The 2sσ level of NaH¹¹⁺ at R = 1.5 bohr

An electron in ℝ³ has H = −½Δ − 11/r_A − 1/r_B in atomic units, with A and B fixed 1.5 apart. In ξ = (r_A+r_B)/1.5 and η = (r_B−r_A)/1.5, 2sσ has axial angular momentum m = 0, one node in ξ and no node in η. We enclose the 2sσ eigenvalue E.

Bounds are rounded outwards (lower ones down, upper ones up). Gaps and percentages come from the printed numbers, unless stated otherwise.

At R = 0 the level is the 2s state of charge 12, at −18. At large R, 2sσ becomes A's n = 2 parabolic state with n₁ = 1, n₂ = 0, at −121/8. The multipole series −121/8 − 1/R + 3/(11R²) − 6/(121R³) estimates −15.68515, without proof.

With E = −(8/9)p², 2r_Ar_B(H−E) splits into
X = −∂(ξ²−1)∂ + p²(ξ²−1) − 18ξ on ξ > 1 and Y = −∂(1−η²)∂ + p²(1−η²) − 15η on |η| < 1.
Let α be X's second eigenvalue, and β Y's lowest. Both grow with p, and they cancel at the p of 2sσ. So any p and λ with α ≥ λ ≥ −β prove E ≥ −(8/9)p², and the reverse inequalities prove the reverse.

For a lower bound take p = 4.23 and λ = 6.05, and put ν = 18/2p = 100/47 and x = 8.46(ξ−1). Expand in Laguerre functions, f = e^(−x/2) Σ cₖLₖ(x). X is the diagonal 16.92(k+1/2) − ν(ν−1) − 18, plus D†D with D = x d/dx + x/2 − 53/47. D†D is a sum of squares that link neighbouring k. Dropping the squares that reach k ≥ 3 can only lower X − 6.05. It leaves a diagonal tail ≥ 32.7 and this form, exact in the proof and rounded here:
−17.99c₀² − 1.069c₁² + 15.85c₂² + (1.128c₀ + c₁)² + (0.1277c₁ + 2c₂)².
Gaussian elimination, here and below on the exact form, gives the pivots −16.7 (c₀), 0.0231 (c₁), 17.0 (c₂). Each negative one counts an eigenvalue under λ, and with one negative pivot, α ≥ 6.05.

On series Σ (2l+1)uₗPₗ(η) of Legendre polynomials, Y + 6.05 has the form Σ [(2l+1)(l²+l−8.95)uₗ² + 15(l+1)(uₗ−uₗ₊₁)² + 17.8929(l+1)(l+2)(uₗ−uₗ₊₂)²/(2l+3)]. Dropping the squares that reach l ≥ 6 leaves a tail ≥ 33.05 and this symmetric 6×6 band matrix:
l | diagonal | to l+1 | to l+2 | pivot
0 | 17.98 | −15 | −11.93 | 18.0
1 | 45.62 | −30 | −21.47 | 33.1
2 | 102.9 | −45 | −30.67 | 46.7
3 | 187.6 | −60 | −39.76 | 66.0
4 | 265.1 | −75 | – | 73.1
5 | 346.3 | – | – | 57.4
With no negative pivot, β ≥ −6.05 and E ≥ −(8/9)(4.23)² ≥ −15.91.

For an upper bound keep every square, but set the coefficients with k ≥ 3 or l ≥ 6 to zero, which can only raise α and β. At p = 4.19, λ = 5.8 and ν = 900/419, X − 5.8 gives
−17.89c₀² − 1.126c₁² + 15.63c₂² + (1.148c₀ + c₁)² + (0.1480c₁ + 2c₂)² + (−0.8520c₂)²,
with pivots −16.6 (c₀), −0.0244 (c₁), 24.0 (c₂), so α < 5.8. Y + 5.8 gives Σ [(2l+1)(l²+l−9.2)uₗ² + 15(l+1)(uₗ−uₗ₊₁)² + 17.5561(l+1)(l+2)(uₗ−uₗ₊₂)²/(2l+3)], which is about −0.29 at (u₀, u₁, u₂, u₃, u₄, u₅) = (19, 15, 9, 5, 2, 1). So β < −5.8 and E < −15.60.

Keeping N Laguerre and L Legendre terms, and tuning p, gives these bounds on E. The spreads are the distances between the two bounds on α, and on β, at the true p.
N | L | α spread | β spread | lower | upper | gap/(−E) | time
0 | 0 | – | – | −28.5 | none | – | 5 ms
3 | 2 | 0.0001 | 15 | −24.8 | −11.2 | 87% | 8 ms
3 | 4 | 0.0001 | 4 | −18.7 | −15.1 | 23% | 7 ms
3 | 6 | 0.0001 | 0.2 | −15.85 | −15.66 | 1.2% | 9 ms
3 | 8 | 0.0001 | 0.003 | −15.6872 | −15.6845 | 0.017% | 6 ms
3 | 10 | 0.0001 | 2×10⁻⁵ | −15.68487 | −15.68472 | 0.00096% | 7 ms
4 | 10 | 2×10⁻⁶ | 2×10⁻⁵ | −15.684766 | −15.684750 | 0.00010% | 7 ms
5 | 12 | 6×10⁻⁸ | 4×10⁻⁸ | −15.684751501 | −15.684751417 | 5.4×10⁻⁷% | 7 ms
The first row, with no squares, solves 6p + 9/p − 81/p² = 33. With long cuts but one whole group of squares omitted, the bound is −20.3 without p²(1−η²) (29% too low), −17.2 without 15(1−η) (9.7% too low) and −16.59 without D†D (5.8% too low). The estimate −15.68515 was 0.0025% too low.

Uncertified, the eigenfunctions of X and Y for 2sσ have ⟨ξ⟩ = 1.346, ⟨ξ²⟩ = 1.889, ⟨η⟩ = 0.892 and ⟨η²⟩ = 0.807. So ⟨1/r_A⟩ = (4/3)(1.346 + 0.892)/(1.889 − 0.807) = 2.76, ⟨1/r_B⟩ = (4/3)(1.346 − 0.892)/(1.889 − 0.807) = 0.559. Their unrounded values give ⟨−½Δ⟩ = 15.2 and, by the virial theorem, dE/dR = 0.31.

Changing the number of ξ nodes from 1, cuts that reach a gap of 0.01% before rounding give:
level | ξ, η nodes | p | N | L | E
1sσ | 0, 0 | 8.3 | 2 | 12 | [−61.168, −61.166]
2sσ | 1, 0 | 4.2 | 3 | 9 | [−15.686, −15.684]
3sσ | 2, 0 | 2.8 | 4 | 8 | [−7.1500, −7.1496]
4sσ | 3, 0 | 2.1 | 5 | 7 | [−4.1023, −4.1018]
5sσ | 4, 0 | 1.7 | 7 | 7 | [−2.6643, −2.6641]
Written as −144/(2(n−δ)²), their midpoints have the quantum defects δ ≈ −0.085, −0.143, −0.173, −0.190 and −0.199.